Lower bounds from spin-reflection positivity for a C₁₂H₁₂ hydrocarbon with one square in the Pariser–Parr–Pople model

The molecule is C₁₂H₁₂, with the SMILES C=CC(=C)C1=CC(C(=C)C=C)=C1. Its 12 carbons, numbered in that order, have one π orbital each, and the 12 bonds are 1–2–3–4, 5–6–7–8–9, 10–11, 3–5, 5–12, 7–12 and 8–10. The Hamiltonian is H = −t Σ hᵢⱼ + U Σ nᵢ↑nᵢ↓ + Σ Vᵢⱼ(nᵢ − 1)(nⱼ − 1), where hᵢⱼ = Σσ (c†ᵢσ cⱼσ + h.c.) hops along a bond. Here t = 2.4 eV and U = 11.26 eV. The geometry is idealized as flat, with bonds of 1.4 Å, regular rings, radial bonds from the rings and 120° angles in the chains; 1–2–3–5, 2–3–5–12, 6–7–8–10 and 7–8–10–11 are trans. The last sum has each pair of atoms once. At r Å apart, Vᵢⱼ is Ohno's form U/√(1 + (Ur/14.4)²) rounded to 0.01 eV, which at the shortest distances gives 7.59 eV at 1.40 Å, 6.11 eV at 1.98 Å and 5.25 eV at 2.425 Å.

E(M) is the lowest energy of this finite lattice model with 12 π electrons and Sᶻ = M, that is, with total spin at least M. We certify these energies and the spin gap.

Bounds are rounded outwards (lower ones down, upper ones up), unless marked ≈. Differences and percentages come from the printed numbers, and errors marked < are rounded up.

Atoms 1, 3, 6, 8, 11 and 12 form one sublattice, against six in the other, and we start from half the difference, M = 0. Exchange particles and holes for the down spins, with a sign on one sublattice. A state becomes a 924×924 matrix W, indexed by the occupations a of six up electrons and b of six down holes. H acts as L(W) = TW + WT + D∘W, where T is the spinless hopping, ∘ multiplies entries, and D(a, b) = ½Σᵢⱼ Vᵢⱼ(aᵢ − bᵢ)(aⱼ − bⱼ) with Vᵢᵢ = 11.26 eV. Moving one electron from atom 1 to 2 costs D = 11.26 − 7.59 = 3.67 eV. The matrix V has no eigenvalue below 1.67 eV, so the cross term −a·Vb is minus a Gram matrix.

Replacing a Hermitian W by |W| can't raise that term and changes no other, so some lowest state has W₀ ⪰ 0 (Lieb). If W ≻ 0 and L(W) ⪰ eW, then E(0) tr(W₀W) = tr(W₀L(W)) ≥ e tr(W₀W). This matrix form of Barta's bound needs only 924×924 factorizations for 853,776 amplitudes. The Hückel levels are ±5.703, ±4.435, ±3.394, ±1.837, ±1.428 and 0 (twice) eV. W = 1 has L(W) = 2T, so the lowest six give e ≈ 2×(−16.797) = −33.594 eV. The best determinant found gives −22.53826 eV and a converged Lanczos vector −24.09406 eV. Errors below are measured from the latter, as shares of the correlation energy between the two, 1.55580 eV.

The matrix exp(−βT) is a projected spin-density-wave state, and multiplying its entries by exp(−gD), a Jastrow factor, keeps it positive (β and g are in 1/eV). With tr W² = 1 and δ = 10⁻⁷ added to the diagonal, the largest e and the Rayleigh quotient bracket E(0) (a dash is below −100):

β | g = 0 | g = 0.02 | g = 0.05 | g = 0.07 | g = 0.1
0.3 | [−37, −21.7] | [−27.0, −21.5] | [−25.9, −20.9] | [−26.2, −20.4] | [−26.8, −19.5]
0.5 | [–, −22.7] | [−71, −23.0] | [−27.7, −23.12] | [−25.02, −23.0] | [−25.8, −22.5]
0.7 | [–, −22.5] | [–, −23.0] | [−42, −23.54] | [−27.5, −23.63] | [−25.9, −23.47]
1.5 | [–, −21.8] | [–, −22.6] | [−70, −23.47] | [−49, −23.77] | [−35, −23.89]
3 | [–, −21.5] | [–, −22.4] | [−80, −23.33] | [−64, −23.67] | [−54, −23.84]
10 | [–, −21.5] | [–, −22.4] | [–, −23.32] | [–, −23.65] | [–, −23.83]

The best lower bound here, at β = 0.5 and g = 0.07, errs by 60%, and the best upper bound, at β = 1.5 and g = 0.1, by 13%. The latter state's own lower bound is worse than that of W = 1. Lanczos vectors grown from W = 1 needn't be positive, so δ is tuned for their lower bounds.

steps | least eigenvalue of W | δ | E(0) ≥ | error | E(0) ≤ | error
4 | −0.03 | 0.1 | −28.81 | 303% | −19.538 | 293%
8 | −0.009 | 0.03 | −25.80 | 110% | −23.420 | 43%
12 | −0.01 | 0.1 | −28.15 | 261% | −24.034 | 3.9%
16 | −0.002 | 0.03 | −27.47 | 217% | −24.0893 | 0.31%
24 | −5×10⁻⁵ | 3×10⁻⁴ | −24.36 | 17% | −24.09404 | 0.0013%
32 | −10⁻⁵ | 10⁻⁴ | −24.43 | 22% | −24.09406 | <0.0007%

After 99 Lanczos steps, W's eigenvalues begin 0.651, 0.630, 0.156, 0.152 and 0.131, and 26 of the 924 are below 10⁻⁷. With δ = 10⁻⁹ it proves −24.09407 ≤ E(0) ≤ −24.09406 eV, in 7.9 s. Other sectors go the same way.

M | size of W | free electrons | E(M) ≥ | E(M) ≤ | E(M) − E(M − 1)
0 | 924 | −33.594 | −24.0941 | −24.0940 | –
1 | 792 | −33.594 | −23.8099 | −23.8098 | [0.2841, 0.2843]
2 | 495 | −30.738 | −21.6273 | −21.6272 | [2.1825, 2.1827]
3 | 220 | −27.064 | −19.1475 | −19.1474 | [2.4797, 2.4799]
4 | 66 | −20.276 | −14.1652 | −14.1651 | [4.9822, 4.9824]
5 | 12 | −11.406 | −7.9413 | −7.9412 | [6.2238, 6.2240]
6 | 1 | 0.000 | 0.0000 | 0.0000 | [7.9412, 7.9413]

So the ground state is a singlet, and the lowest state of higher spin is 0.2841 to 0.2843 eV above it, against 0.000 eV for free electrons.